Temple and Lehmann bounds for the exponential well in two dimensions, |m| = 1

In the continuum in two dimensions, H = −∇² + V(r) (ħ = 1, mass ½), with V(r) = −150e^(−r). Bound the lowest level E with |m| = 1, using N-term polynomials in r times r^(3/2) e^(−4r) or in r² times r^(3/2) e^(−5r²) as reduced radial functions. Errors are relative to the binding energy.

Bounds are rounded outwards (lower ones down, upper ones up), and Temple's parameter ρ is rounded down. Errors and the gap come from the printed numbers.

Temple's bound, E ≥ ⟨H⟩ − σ²/(ρ − ⟨H⟩) with σ² = ⟨H²⟩ − ⟨H⟩², follows from (H − E)(H − ρ) ≥ 0. It needs a ρ above ⟨H⟩ and no higher than the rest of this sector's spectrum. Interval arithmetic shows V + 0.75/r² ≥ −31.87 + 0.769964/sinh²(1.3r) − 89.144796 sech²(1.3r). That Pöschl–Teller potential, a constant plus α²s(s − 1)/sinh²(αr) − α²b(b + 1) sech²(αr) with α = 1.3, s = 1.34 and b = 6.78, adds −α²(b − s − 2n)² to that constant for n nodes. It therefore has its second level at −31.87 − (1.3·3.44)² ≈ −51.87, so take ρ = −52. For reference, node counting gives −79.969353 < E < −79.969352. The tables give the N-term Ritz upper bound, that state's variance and Temple bound, and Lehmann's lower bound. Brackets give errors from the middle of the node count's interval.

For u = r^(3/2) e^(−4r), Hu/u = 12/r − 16 − 150e^(−r). ⟨1/r⟩ = 8/3 ≈ 2.666667 and ⟨e^(−r)⟩ = 4096/6561 ≈ 0.6242951, so ⟨H⟩ ≈ −77.64426. The square is 144/r² − 384/r + 256 − 3600e^(−r)/r + 4800e^(−r) + 22500e^(−2r), so ⟨H²⟩ ≈ 1536.00 − 1024.00 + 256.00 − 6742.39 + 2996.62 + 9216.00 ≈ 6238.23 and σ² ≈ 209.60. Temple subtracts 209.60/25.644 ≈ 8.173.
With u normalized and ru added, the matrices of 1, H and H² are S ≈ [[1, 0.5], [0.5, 0.3125]], H ≈ [[−77.6443, −37.6197], [−37.6197, −21.122]] and G ≈ [[6238.23, 2864.41], [2864.41, 1512.18]]. From the unrounded entries, Ritz's equation is λ² + 124.259λ + 3596.25 ≈ 0. Lehmann's bound, the best Temple bound in the span, is the root below ρ of det(G − ρH − λ(H − ρS)), here λ² − 22.7149λ − 8528.23 ≈ 0.
N | Ritz | its σ² | its Temple bound | Lehmann
1 | −77.6 (3.0%) | 210 | −85.9 (7.4%) | −85.9 (7.4%)
2 | −78.3 (2.1%) | 332 | −91.0 (14%) | −81.7 (2.2%)
3 | −79.18 (0.99%) | 110 | −83.3 (4.2%) | −80.17 (0.25%)
4 | −79.848 (0.15%) | 9.60 | −80.20 (0.29%) | −80.051 (0.10%)
6 | −79.950 (0.024%) | 10.7 | −80.34 (0.46%) | −80.026 (0.071%)
8 | −79.9673 (0.0026%) | 0.456 | −79.984 (0.018%) | −79.9744 (0.0063%)
At N = 8 (70 ms), the Ritz state's innermost 1% of probability carries 53% of σ², and its outermost 1% carries 23%. The node count's ρ = −50.8 would take Lehmann's bound to −79.9720 (0.0033%).

For u = r^(3/2) e^(−5r²), Hu/u = 40 − 100r² − 150e^(−r). ⟨r²⟩ = 1/5 = 0.2 and ⟨e^(−r)⟩ ≈ 0.66433386, so ⟨H⟩ ≈ −79.65008. The square is 1600 − 8000r² + 10000r⁴ − 12000e^(−r) + 30000r²e^(−r) + 22500e^(−2r), so ⟨H²⟩ ≈ 1600.000 − 1600.000 + 600.000 − 7972.006 + 3589.591 + 10149.657 ≈ 6367.242 and σ² ≈ 23.107. Temple subtracts 23.107/27.650 ≈ 0.8357.
Adding r²u gives S ≈ [[1, 0.2], [0.2, 0.06]], H ≈ [[−79.6501, −15.948], [−15.948, −4.13374]] and G ≈ [[6367.24, 1277.85], [1277.85, 302.596]]. From the unrounded entries, Ritz's equation is λ² + 126.678λ + 3745.78 ≈ 0. Lehmann's is λ² + 108.326λ + 2242.20 ≈ 0.
N | Ritz | its σ² | its Temple bound | Lehmann
1 | −79.65 (0.40%) | 23.1 | −80.49 (0.65%) | −80.49 (0.65%)
2 | −79.65 (0.40%) | 23.2 | −80.49 (0.65%) | −80.46 (0.61%)
3 | −79.943 (0.033%) | 4.24 | −80.10 (0.16%) | −80.08 (0.14%)
4 | −79.9487 (0.026%) | 3.35 | −80.069 (0.12%) | −80.060 (0.11%)
6 | −79.9659 (0.0043%) | 0.914 | −79.999 (0.037%) | −79.997 (0.035%)
8 | −79.96838 (0.0012%) | 0.364 | −79.982 (0.016%) | −79.981 (0.015%)
At N = 8 (1.3 s), the Ritz state's innermost 1% of probability carries 45% of σ², and its outermost 1% carries 8%.

With ρ = −52, the tables give at best −79.9744 ≤ E ≤ −79.96838, a gap of 0.0075%.